The saturation field of a spin-½ Heisenberg strip with three sites and three squares per cell

Each cell n ∈ ℤ has spins aₙ, bₙ and cₙ of length ½ (ħ = 1), and

H = H₀ − h Sᶻ_total, with H₀ = Σₙ [aₙ·bₙ − 1.5 (aₙ·aₙ₊₁ + bₙ·bₙ₊₁) + bₙ·cₙ + cₙ·aₙ₊₁].

Bracket h_sat, the least h at which the polarized state is a ground state.

Bounds are rounded outwards (lower ones down, upper ones up), but values after ≈ are rounded to the nearest.

The polarized state has ⟨H₀⟩ = 3 × 1/4 − 2 × 1.5 × 1/4 = 0 per cell. A magnon (one spin lowered by a step) of momentum k costs an eigenvalue of h + T, where the Hermitian matrix T has

T_aa = 0.5 − 1.5 cos k, T_bb = 0.5 − 1.5 cos k, T_cc = −1, T_ab = 0.5, T_ac = 0.5 e^(−ik), T_bc = 0.5.

With u = cos k, det(h + T) = h³ − 3uh² + 2.25u²h + 1.5uh − 1.5h − 2.25u² + 2.5u − 0.25. This is h(h − 1.5)² at k = 0 and (h + 2.5)(h² + 0.5h − 2) at k = π. Over all k, the largest root in h occurs at k ≈ 0.099π. Below it a magnon lowers the energy, so h_sat ≥ h₁ = (15 − √33)/6 ≈ 1.54257.

For each spin let ν = ½ − Sᶻ and β = S⁺. Then, summing the quadratic form over sites, H = const + β†(h + T)β + V, with

V = Σₙ [ν(aₙ)ν(bₙ) − 1.5 [ν(aₙ)ν(aₙ₊₁) + ν(bₙ)ν(bₙ₊₁)] + ν(bₙ)ν(cₙ) + ν(cₙ)ν(aₙ₊₁)].

Magnons attract through ν(aₙ)ν(aₙ₊₁) and ν(bₙ)ν(bₙ₊₁), so h₁ might not suffice.

From above, H is the sum of the translates of

K = (1/2) (a₁·b₁ + a₂·b₂) − (3/2) (a₁·a₂ + b₁·b₂) + b₁·c₁ + c₁·a₂ − h[(1/2) (aᶻ₁ + aᶻ₂ + bᶻ₁ + bᶻ₂) + cᶻ₁],

whose polarized state lies below all its states with 1, 2, 3 and 4 magnons beyond h ≈ 1.7321, 1.407, 1.000 and 0.662 respectively (no larger number needs more than the highest of these), so h_sat ≤ 1.733. Adding to K the best terms that cancel between translates gives 1.54258.

So 1.54257 ≤ h_sat ≤ 1.54258, which is within 0.00001 of h₁. The upper bound comes from K with the best terms added, by a separate certificate that is not printed.

With coupling g on aₙ·bₙ + bₙ·cₙ + cₙ·aₙ₊₁, the cluster a₁…a₃ confirms each h₁ as h_sat to 0.00001:

g | h₁ | reached at
0.25 | (192 − √114)/480 ≈ 0.3778 | k ≈ 0.025π
0.5 | (42 − √30)/48 ≈ 0.7609 | k ≈ 0.050π
1.5 | 2.34375 | cos k = 43/48
2 | (−3 + 2√39)/3 ≈ 3.1633 | k ≈ 0.194π
3 | (3 + 3√5)/2 ≈ 4.8541 | k ≈ 0.288π